Bounds on the charge gap of a C₁₀H₁₀ non-Kekulé diradical with one triangle in the Pariser–Parr–Pople model

The molecule is C₁₀H₁₀, with the SMILES [CH2]C([CH2])=C1C=C1C(=C)C=C. Its 10 carbons, numbered in that order, have one π orbital each, and the 10 bonds are 1–2–3, 4–5–6–7–8, 9–10, 2–4, 4–6 and 7–9. The Hamiltonian is H = −t Σ hᵢⱼ + U Σ nᵢ↑nᵢ↓ + Σ Vᵢⱼ(nᵢ − 1)(nⱼ − 1), where hᵢⱼ = Σσ (c†ᵢσ cⱼσ + h.c.) hops along a bond. Here t = 2.4 eV and U = 8 eV. The geometry is idealized as flat, with bonds of 1.4 Å, regular rings, radial bonds from the rings and 120° angles in the chains; 1–2–4–5, 4–6–7–9 and 6–7–9–10 are trans. The last sum has each pair of atoms once. At r Å apart, Vᵢⱼ is the screened form U/(2√(1 + 0.6117r²)) rounded to 0.01 eV, which at the shortest distances gives 2.70 eV at 1.40 Å, 1.87 eV at 2.42 Å and 1.71 eV at 2.70 Å.

E(N) is the lowest energy of this finite lattice model with N π electrons and any spin. We bound Δ = E(11) + E(9) − 2E(10), the model's ionization energy less its electron affinity.

Bounds are rounded outwards (lower ones down, upper ones up). Differences and percentages come from the printed numbers.

The Hückel levels are −5.873, −4.093, −2.993, −1.513, 0, 1.068, 1.791, 2.400, 4.325 and 4.888 eV, so 10 free electrons close a shell below a gap of 1.068 eV. Atom by atom, the frontier orbitals are (0.71, 0, −0.71, 0, 0, 0, 0, 0, 0, 0) at 0 eV and (0.16, −0.07, 0.16, −0.30, −0.16, 0.37, 0.30, −0.66, 0.16, −0.37) at 1.068 eV. The interaction alone is least for occupations such as 1111111110, 1111111111 and 2111111111, with 9, 10 and 11 electrons.

energy | N = 9 | N = 10 | N = 11 | second difference
free electrons | −28.944 | −28.944 | −27.876 | 1.068
least interaction energy | 0 | 0 | 8 | 8
best determinant found (upper bounds) | −19.102 | −15.816 | −9.620 | 2.910
Lanczos vector (upper bounds) | −20.839 | −17.340 | −11.001 | 2.840

The Lanczos vectors have spins 1/2, 1 and 1/2. To prove Δ > 0, lower bounds on E(9) and E(11) must add up to more than 2×(−17.340) = −34.680 eV. For each N we minimize ⟨H⟩ over moments for which ⟨A†B⟩ is a positive semidefinite matrix and ⟨A†(Σnᵢ − N)⟩ = 0, and verify the dual solution in interval arithmetic. For N = 9 and 11 every multiplet has a member with total Sᶻ = ½, so that is fixed too. Rung 0 draws A and B from 1, cᵢσ, nᵢ, nᵢ↑nᵢ↓, cᵢ↑cᵢ↓ and the spins Sᵢ, and each later rung adds a family, all together with adjoints, spin-rotated images and i ↔ j.

rung | added | most moments | seconds | E(9) ≥ | E(10) ≥ | E(11) ≥ | Δ ≥ | Δ ≤
0 | – | 615 | 0.8 | −29.210 | −27.297 | −19.462 | −13.992 | 22.754
1 | nᵢ↓cᵢ↑ on the 10 atoms | 885 | 1.2 | −22.704 | −20.105 | −13.956 | −1.980 | 8.370
2 | c†ᵢσ cⱼσ′ and cᵢσ cⱼσ′ on the 10 bonds | 2331 | 20 | −21.587 | −18.643 | −12.420 | 0.673 | 5.446
3 | Sᶻᵢcⱼ↑ + S⁻ᵢcⱼ↓ on the 10 bonds | 3219 | 38 | −21.205 | −18.045 | −11.819 | 1.656 | 4.250

Rung 2 is the first to prove Δ > 0. By the last, 10 electrons are favoured over both 9 and 11 for every chemical potential between −17.340 + 21.205 = 3.865 and −11.819 + 17.340 = 5.521 eV. From rung 3 on, the interaction provably widens the free gap of 1.068 eV. The last brackets on the three energies are 0.366, 0.705 and 0.818 eV wide, which makes that on Δ 2.594 eV wide, or 91% of the trial states' |Δ|.

Rung 2 gives these bounds when it is told less about the sector.

rung 2 with | E(9) ≥ | E(10) ≥ | E(11) ≥ | Δ ≥ | Δ ≤
no condition on Sᶻ | −21.733 | −18.643 | −12.541 | 0.406 | 5.446
only ⟨Σnᵢ⟩ = N | −21.733 | −18.643 | −12.542 | 0.405 | 5.446

These are some of the last rung's uncertified moments, with the trial states' in brackets.

moment | N = 9 | N = 10 | N = 11
⟨n₁⟩ | 0.945 (0.945) | 1.031 (1.010) | 1.154 (1.306)
⟨n₂⟩ | 0.990 (1.004) | 1.050 (1.030) | 1.123 (1.153)
⟨n₃⟩ | 0.941 (0.942) | 1.034 (1.014) | 1.170 (1.319)
⟨n₄⟩ | 0.776 (0.747) | 0.910 (0.993) | 0.995 (0.868)
⟨n₅⟩ | 0.758 (0.744) | 0.901 (0.851) | 1.077 (1.026)
⟨n₆⟩ | 0.783 (0.750) | 0.948 (0.997) | 1.040 (1.016)
⟨n₇⟩ | 0.979 (0.997) | 1.054 (1.051) | 1.135 (1.120)
Σ⟨nᵢ↑nᵢ↓⟩ | 1.068 (1.147) | 1.386 (1.439) | 1.996 (2.219)

For the plain Hubbard model on the same graph, in units of t, rung 2 gives:

model | E(9) | E(10) | E(11) | Δ ≥ | trial Δ | Δ ≤
Hubbard, U = 1t | [−10.397, −10.314] | [−9.745, −9.600] | [−8.797, −8.691] | 0.006 | 0.195 | 0.485
Hubbard, U = 2t | [−9.161, −8.930] | [−8.132, −7.665] | [−6.586, −6.168] | −0.417 | 0.232 | 1.166
Hubbard, U = 4t | [−7.521, −7.031] | [−5.969, −5.220] | [−3.181, −2.331] | −0.262 | 1.078 | 2.576